Zero-range trimers of two identical ⁴He bosons and one ⁸⁷Sr atom

Two identical ⁴He bosons and one ⁸⁷Sr atom are at rest in the continuum, with orbital angular momentum L = 0. Units are such that ħ²/2m = 1 and 4/87. The ⁴He–⁸⁷Sr and ⁴He–⁴He pairs have zero-range s-wave forces, which act only while the third particle's wave number q is below Λ = 1. The scattering length is a₁ = −20, −200, −1000, ∞, 1000, 200 or 40 for the first, with a₂ = 200. Enclose the trimers' energies E = −B.

Bounds and ranges are rounded outwards (lower ends down, upper ends up), with λ and each entry of Schur's maximum rounded up. Percentage excesses come from the printed bounds.

Counting levels. Below the dimer threshold, the number of levels under −B equals the number of eigenvalues above 1 of the Skorniakov–Ter-Martirosian kernel K(q, q′) on 0 < q < Λ (Birman–Schwinger). With k = ħ²/2m, a pair ij and its spectator l have kinetic energy κp² + νq², where κ = kᵢ + kⱼ and ν = kₗ + kᵢkⱼ/κ, and d(q) is the pair's inverse scattering amplitude. Passing a particle k from a pair κ to a pair κ′ contributes w/(π sin φ) times the Legendre function Q₀(z) = artanh(1/z), where sin φ = k/√(κκ′) and w counts the exchanges:
⁴He–⁸⁷Sr has κ = 91/87 and ν = 95/91, so d₁(q) = √(0.9981q² + (87/91)B) − 1/a₁;
⁴He–⁴He has κ = 2 and ν = 95/174, so d₂(q) = √(0.2730q² + (1/2)B) − 1/a₂;
w = 1 and sin φ ≈ 0.04396 give K₁₁ ≈ 7.242 Q₀[((91/87)q² + (91/87)q′² + B)/((8/87)qq′)]/√(d₁(q) d₁(q′));
w = √2 and sin φ ≈ 0.6914 give K₁₂ ≈ 0.6511 Q₀[(2q² + (91/87)q′² + B)/(2qq′)]/√(d₁(q) d₂(q′)).
K is symmetric, and its other blocks vanish. These decimals are rounded, and everything is calculated from the unrounded κ, ν and sin φ.

Scale invariance. At B = 1/a = 0 and without the cut-off, each block multiplies q^(is − 1/2) by 2w sinh(φs)/[s sin 2φ cosh(πs/2)], with q measured in units of √κ. At s = 0 these form the matrix [1.0013, 2.1613; 2.1613, 0], whose top eigenvalue is at most λ = 2.72. It falls to 1 at s₀ ∈ [1.11900, 1.11901], so when every a is infinite there is an Efimov tower, with energy ratios tending to exp(2π/s₀) ≈ 274.5. Since Q₀ is positive and falls as B grows, Schur's test rules out levels below −B if d(q) ≥ λq√(ν/κ) for all q < Λ. Take a₁ = 200, where the threshold is at B ≈ 5.000×10⁻⁵. The worst q is Λ, so B ≤ max of κ(λΛ√(ν/κ) + 1/a)² − νΛ², that is of 6.71 and 3.53.

Sharper tests. A trace of K² or K⁴ below 1 also excludes levels. For two-sided bounds, K is interpolated at n Gauss points on each of about 6 panels (more at shallower depths). Analyticity bounds the error in the Hilbert–Schmidt norm by a δ ∝ 3⁻ⁿ, and no eigenvalue moves by more. For the lowest level:
test | B ≥ | B ≤ | its excess over the best lower bound | time
Schur's test | – | 6.71 | 10999% | <0.01 s
tr K² < 1 | – | 0.105 | 74% | 0.06 s
tr K⁴ < 1 | – | 0.0686 | 13% | 0.06 s
n = 7, δ ≈ 0.060 | 0.035 | 0.080 | 32% | 0.1 s
n = 10, δ ≈ 0.0022 | 0.0598 | 0.0617 | 2.1% | 0.1 s
n = 14, δ ≈ 2.8×10⁻⁵ | 0.060447 | 0.060463 | 0.013% | 0.1 s
n = 19, δ ≈ 1.1×10⁻⁷ | 0.06045507 | 0.06045525 | 0.00030% | 0.2 s
At that level K's largest eigenvalues in size are about 1.000, −0.631, 0.178, −0.120 and 0.034; all but the 1 are slack in the traces. The leading eigenvector is 61% ⁴He–⁸⁷Sr and 39% ⁴He–⁴He. As the depth below threshold shrinks, the three highest eigenvalues rise (uncertified; the trace runs over all, unrounded):
depth | first | second | third | tr K²
6 | 0.0336 | 0.00011 | 5.9×10⁻⁷ | 0.001581
0.6 | 0.3395 | 0.0170 | 0.00114 | 0.1603
0.06 | 1.002 | 0.1788 | 0.0346 | 1.452
0.006 | 1.571 | 0.5104 | 0.1601 | 3.884
0.0006 | 1.982 | 0.9028 | 0.3718 | 6.949
6×10⁻⁶ | 2.675 | 1.591 | 0.8179 | 15.41
6×10⁻⁸ | 2.899 | 1.721 | 0.9032 | 18.57

The spectrum, with n = 19 (14 for the last column) and up to five levels. Depths are measured from the threshold.
a₁ | threshold B | depths of the levels | any other is shallower than
−20 | 5.000×10⁻⁵ | [0.04627, 0.04628] | 5×10⁻⁹
−200 | 5.000×10⁻⁵ | [0.05765, 0.05766]; [0.0001714, 0.0001715] | 5×10⁻⁹
−1000 | 5.000×10⁻⁵ | [0.05874, 0.05875]; [0.0002315, 0.0002316] | 5×10⁻⁹
∞ | 5.000×10⁻⁵ | [0.05902, 0.05903]; [0.0002485, 0.0002486] | 5×10⁻⁹
1000 | 5.000×10⁻⁵ | [0.05929, 0.05930]; [0.0002663, 0.0002664] | 5×10⁻⁹
200 | 5.000×10⁻⁵ | [0.06040, 0.06041]; [0.0003461, 0.0003462] | 5×10⁻⁹
40 | 0.0006537 | [0.06553, 0.06554]; [0.0003987, 0.0003989] | 7×10⁻⁸